The ground-state spin of Fe₅Gd₃ as a pair of butterflies linked at the wing tips

Sites 1, 2, 5, 7, 8 are Fe³⁺ (s = 5/2); sites 3, 4, 6 are Gd³⁺ (s = 7/2). H = Σ J Sᵢ·Sⱼ over 12 bonds (model values, cm⁻¹):
J = 20 on 1–2, 5–7, 5–8
J = 2 on 6–7, 6–8
J = 1 on 5–6
J = −1 on 1–3, 1–4, 2–3, 2–4, 3–7, 4–8
Without diagonalizing, which total spin from 0 to 23 has the least energy E(S)? M is the total Sᶻ.

Bounds are rounded outwards (lower ones down, upper ones up). Differences and the percentage come from the printed bounds.

Lieb–Mattis fails on the loop 1–2–3–1, with its 1 antiferromagnetic bond. A best collinear state turns 2, 5, 6 down and frustrates 2–3, 2–4, 5–6, for an energy −471.25 + 2×26.25 = −418.75 and |M| = 6.

S(A) sums the spins on the sites A, and a ⊗ b → c gives the sizes of two spins and of their sum. In a coupled state Sᵢ acts as gᵢS(A) (projection theorem), with g = 1 at first. Joining A to B adds the energy K times the product S(A)·S(B), where K = Σ J gᵢgⱼ over the bonds between them:
  Align S(7,8) to 5: g = 1/2.
  S₁ with S₂, 5/2 ⊗ 5/2 → 0: product (0 − 8.75 − 8.75)/2 = −8.75, K = 20, energy −175.
  S₅ with S(7,8), 5/2 ⊗ 5 → 5/2: product (8.75 − 8.75 − 30)/2 = −15, K = 2×20×(1/2) = 20, energy −300; g scales by (8.75 − 15)/8.75 = −5/7 and 12/7.
  S₄ with S(5,7,8), 7/2 ⊗ 5/2 → 6: product (42 − 15.75 − 8.75)/2 = 8.75, K = −1×(6/7) = −6/7, energy −7.5; g scales by (15.75 + 8.75)/42 = 7/12 and 5/12.
  S(4,5,7,8) with S₆, 6 ⊗ 7/2 → 5/2: product (8.75 − 42 − 15.75)/2 = −24.5, K = 1×(−25/84) + 2×2×(5/14) = 95/84, energy −665/24; g scales by (42 − 24.5)/8.75 = 2 and −1.
  S₃ with S(4…8), 7/2 ⊗ 5/2 → 6: product (42 − 15.75 − 8.75)/2 = 8.75, K = −1×(5/7) = −5/7, energy −6.25.
So min E ≤ −175 − 300 − 7.5 − 665/24 − 6.25 = −12395/24, with S = 6 carried by S(3…8). A matrix-product state certifies E(6) ≤ −518.71. Any sector with a lower bound above that is out.

Split H − 20M into solvable pieces, whose minima add up to a lower bound. M′ is a piece's own M:
  20 S₁·S₂ − 20M′ is least at 5/2 ⊗ 5/2 → 0: 20×(−8.75) − 20×0 = −175
  −S₁·S₃ is least at 5/2 ⊗ 7/2 → 6: −8.75; likewise S₁·S₄, S₂·S₃ and S₂·S₄
  −S₃·S₇ is least at 7/2 ⊗ 5/2 → 6: −8.75; likewise S₄·S₈
  2.5 S₅·S₇ − 5M′ is least at 5/2 ⊗ 5/2 → 1: 2.5×(−7.75) − 5×1 = −24.375; likewise S₅·S₈
  1.5 S₆·S₇ − 7.5M′ is least at 7/2 ⊗ 5/2 → 4: 1.5×(−2.25) − 7.5×4 = −33.375; likewise S₆·S₈
  17 S₅·S(7,8) − 5M′ is least at 5/2 ⊗ 5 → 5/2: 17×(−15) − 5×(5/2) = −267.5
  0.25 S(5,6,7)² − 2.5M′ is least at spin 9/2: 0.25×24.75 − 2.5×(9/2) = −5.0625; likewise S(5,6,8)²
Bonds in several pieces get their full J: 2×0.5 = 1 on 5–6; 17 + 2.5 + 0.5 = 20 on 5–7; 1.5 + 0.5 = 2 on 6–7 (and bonds equivalent by symmetry). The pieces' fields total 20 on 1, 2; 0 on 3, 4; 3×5 + 2×2.5 = 20 on 5; 2×7.5 + 2×2.5 = 20 on 6; 7.5 + 2×5 + 2.5 = 20 on 7, 8. The field missing on single spins costs at most 2×20×(7/2) = 140. Subtract the squares' s(s+1) terms, 16.625. The sum is −175 − 4×8.75 − 2×8.75 − 2×24.375 − 2×33.375 − 267.5 − 2×5.0625 − 140 − 16.625 = −777.25, so at M = S, E(S) ≥ −777.25 + 20S. That reaches −518.71 at S ≈ 12.93, and excludes S ≥ 13.

A moment bound minimizes ⟨H⟩ requiring only ⟨O†O⟩ ≥ 0 for spin polynomials O of a given degree (at degree 3, scalars and vectors on connected sites), and that S² acts as S(S+1) in the moments used. Optimality adds two facts about a sector's lowest state: ⟨[H, Sᵢ·Sⱼ×Sₖ]⟩ = 0, and ⟨[O, [H, O]]⟩ ≥ 0 for O = Σ c Sᵢ·Sⱼ. Certified bounds on E(S) (costs are for S = 6), with a dash where one wasn't run:
S | multiplets | degree 1 (14 moments, <0.1 s) ≥ | degree 2 (168, <0.1 s) ≥ | + optimality (168, 0.1 s) ≥ | + degree 3 (661, 0.4 s) ≥ | trial ≤
0 | 4231 | −564.00 | −508.52 | – | – | –
1 | 12,337 | −568.05 | −510.10 | – | – | –
2 | 19,420 | −571.04 | −511.76 | – | – | –
3 | 24,948 | −574.00 | −513.49 | – | – | –
4 | 28,584 | −576.96 | −515.25 | – | – | –
5 | 30,216 | −579.95 | −517.03 | −516.99 | −516.87 | −516.85
6 | 29,953 | −582.96 | −518.81 | −518.80 | −518.72 | −518.71
7 | 28,087 | −585.02 | −515.85 | −515.84 | −515.63 | −515.62
8 | 25,036 | −581.11 | −512.11 | – | – | –
9 | 21,268 | −576.39 | −507.23 | – | – | –
10 | 17,236 | −570.69 | −500.78 | – | – | –
11 | 13,324 | −563.77 | −492.54 | – | – | –
12 | 9814 | −555.36 | −482.25 | – | – | –
13 | 6874 | −545.13 | −469.75 | – | – | –
The spins not listed are already excluded.

Degree 1 removes none; degree 2 removes S = 0 to 5 and 7 to 12. E(6) is enclosed to 0.01 cm⁻¹ (0.0019% of 518.71). So the ground state has S = 6, as the collinear state suggests. The lowest level of another spin lies between −516.87 + 518.71 = 1.84 and −516.85 + 518.72 = 1.87 cm⁻¹ higher.

Uncertified mean ⟨Sᶻᵢ⟩ at M = S = 6 in the last relaxation (trial state in brackets): 0.00 (0.00) on {1,2}, 3.39 (3.39) on {3,4}, −1.61 (−1.61) on {5}, −2.84 (−2.84) on {6}, 1.84 (1.84) on {7,8}. Over all sites they add up to M, apart from rounding.